Critical couplings of the finite-range well r(1 − r³), from Birman–Schwinger traces

In the continuum in three dimensions, H = −∇² − g v(r) (ħ = 1, mass ½), with v(r) = r(1 − r³) for r < 1 and v = 0 beyond. Bound states with ℓ = 0 appear at couplings g₁ < g₂ < …. Bound the first two from the sums Tₙ = Σⱼ gⱼ⁻ⁿ, then repeat for ℓ = 1 and for ℓ = 2.

Bounds are rounded outwards (lower ones down, upper ones up). Percentages come from the printed numbers.

At zero energy the radial function is f, with f″ + 2f′/r = −g v f and f(0) = 1. It joins 1/r at r = 1 when the Jost function D(g) = f(1) + f′(1) vanishes. In f = Σ(−g)ⁿfₙ, with f₀ = 1, the step from v fₙ to fₙ₊₁ turns r^p into r^(p+2)/((p + 2)(p + 3)). With D = Σ(−g)ⁿdₙ, so that dₙ₊₁ = ∫₀¹ r v fₙ dr:

v f₀ = r − r⁴
f₁ = r³/12 − r⁶/42
d₁ = 1/3 − 1/6 = 1/6 ≈ 0.1666667
v f₁ = r⁴/12 − 3r⁷/28 + r¹⁰/42
f₂ = r⁶/504 − r⁹/840 + r¹²/6552
d₂ = 1/72 − 1/84 + 1/504 = 1/252 ≈ 0.003968254
v f₂ = r⁷/504 − r¹⁰/315 + 11r¹³/8190 − r¹⁶/6552
f₃ = r⁹/45360 − r¹²/49140 + 11r¹⁵/1965600 − r¹⁸/2240784
d₃ = 1/4536 − 1/3780 + 11/122850 − 1/117936 = 109/2948400 ≈ 0.00003696920
d₄ = 1723/9411292800

Decimals are shown rounded, and later steps use unrounded values. D is the determinant Π(1 − g/gⱼ) of a positive kernel, so T₁ = d₁, T₂ = d₁T₁ − 2d₂, and so on by Newton's identities:

T₂ = 1/36 − 1/126 = 5/252 ≈ 0.01984127
T₃ = 5/1512 − 1/1512 + 109/982800 = 43/15600 ≈ 0.002756410
T₄ = 43/93600 − 5/63504 + 109/17690400 − 1723/2352823200 = 2243/5809440 ≈ 0.0003860957

Positivity means Tₙ^(−1/n) < g₁ < Tₙ₋₁/Tₙ. By Bonferroni's inequalities, the first zero of D cut off at order n is a lower bound for odd n and an upper one for even n. A validated node count gives 7.1340124 < g₁ < 7.1340125, and brackets give each printed bound's relative error, from the middle of that interval.

n | Tₙ^(−1/n) | Tₙ₋₁/Tₙ | zero at order n
1 | 6.00 (16%) | none | 6.00 (16%)
2 | 7.099 (0.49%) | 8.40 (18%) | 7.26 (1.8%)
3 | 7.1321 (0.027%) | 7.199 (0.91%) | 7.1300 (0.056%)
4 | 7.13388 (0.0019%) | 7.1392 (0.073%) | 7.134102 (0.0013%)

Four traces also define a 2×2 Ritz problem, (T₁ − gT₂)(T₃ − gT₄) = (T₂ − gT₃)², or g² − 153.7208g + 1046.053 = 0. Its roots G₁ ≈ 7.1362 and G₂ ≈ 146.58 give g₁ ≤ 7.1362, 2.4 times closer than T₃/T₄, and g₂ ≤ 146.6. Taking G₂⁻⁴ ≈ 2.17×10⁻⁹ out of T₄ raises that trace's bound from 7.133887 to g₁ ≥ 7.133897, which removes 8.0% of its error. Taking G₁⁻² ≈ 0.019637 out of T₂ gives g₂ ≥ 69.9, which is 11% below the node count's g₂ ≈ 78.288.

For ℓ = 1, the divisor is (p + 2)(p + 5) and D = f(1) + f′(1)/3:
v f₀ = r − r⁴
f₁ = r³/18 − r⁶/54
d₁ = 1/9 − 1/18 = 1/18 ≈ 0.05555556
v f₁ = r⁴/18 − 2r⁷/27 + r¹⁰/54
f₂ = r⁶/972 − r⁹/1458 + r¹²/9720
d₂ = 1/324 − 2/729 + 1/1944 = 5/5832 ≈ 0.0008573388
v f₂ = r⁷/972 − 5r¹⁰/2916 + 23r¹³/29160 − r¹⁶/9720
f₃ = r⁹/104976 − r¹²/104976 + 23r¹⁵/7873200 − r¹⁸/3674160
d₃ = 1/26244 − 5/104976 + 23/1312200 − 1/524880 = 1/164025 ≈ 6.096632×10⁻⁶
d₄ = 2069/83329948800
T₂ = 1/324 − 5/2916 = 1/729 ≈ 0.001371742
T₃ = 1/13122 − 5/104976 + 1/54675 = 41/874800 ≈ 0.00004686786
T₄ = 41/15746400 − 5/4251528 + 1/2952450 − 2069/20832487200 = 3473/2083248720 ≈ 1.667108×10⁻⁶
Then g² − 313.8809g + 8001.391 = 0, so 27.830 ≤ g₁ ≤ 27.99 and, from T₂, 102 ≤ g₂ ≤ 286.

For ℓ = 2, the divisor is (p + 2)(p + 7) and D = f(1) + f′(1)/5:
v f₀ = r − r⁴
f₁ = r³/24 − r⁶/66
d₁ = 1/15 − 1/30 = 1/30 ≈ 0.03333333
v f₁ = r⁴/24 − 5r⁷/88 + r¹⁰/66
f₂ = r⁶/1584 − 5r⁹/11088 + r¹²/13464
d₂ = 1/720 − 1/792 + 1/3960 = 1/2640 ≈ 0.0003787879
v f₂ = r⁷/1584 − r¹⁰/924 + r¹³/1904 − r¹⁶/13464
f₃ = r⁹/199584 − r¹²/188496 + r¹⁵/571200 − r¹⁸/5574096
d₃ = 1/71280 − 1/55440 + 1/142800 − 1/1211760 = 23/10602900 ≈ 2.169218×10⁻⁶
d₄ = 557/74490192000
T₂ = 1/900 − 1/1320 = 7/19800 ≈ 0.0003535354
T₃ = 7/594000 − 1/79200 + 23/3534300 = 89/15708000 ≈ 5.665903×10⁻⁶
T₄ = 89/471240000 − 7/52272000 + 23/318087000 − 557/18622548000 ≈ 9.734580×10⁻⁸
Then g² − (2906915/5414)g + 224297150/8121 = 0, so 56.61 ≤ g₁ ≤ 57.63 and, from T₂, 138 ≤ g₂ ≤ 480.

In these two cases node counts give g₁ ≈ 27.848 and 56.764, and g₂ ≈ 124.93 and 179.25, so g₂/g₁ goes from 11.0 to 4.49 and 3.16. Bargmann's 1/T₁ now falls short of g₁ by 35% and 47%, and T₂^(−1/2) by 3.0% and 6.3%. Since 57.63 < 69.9, the first ℓ = 2 level binds before the second ℓ = 0 level.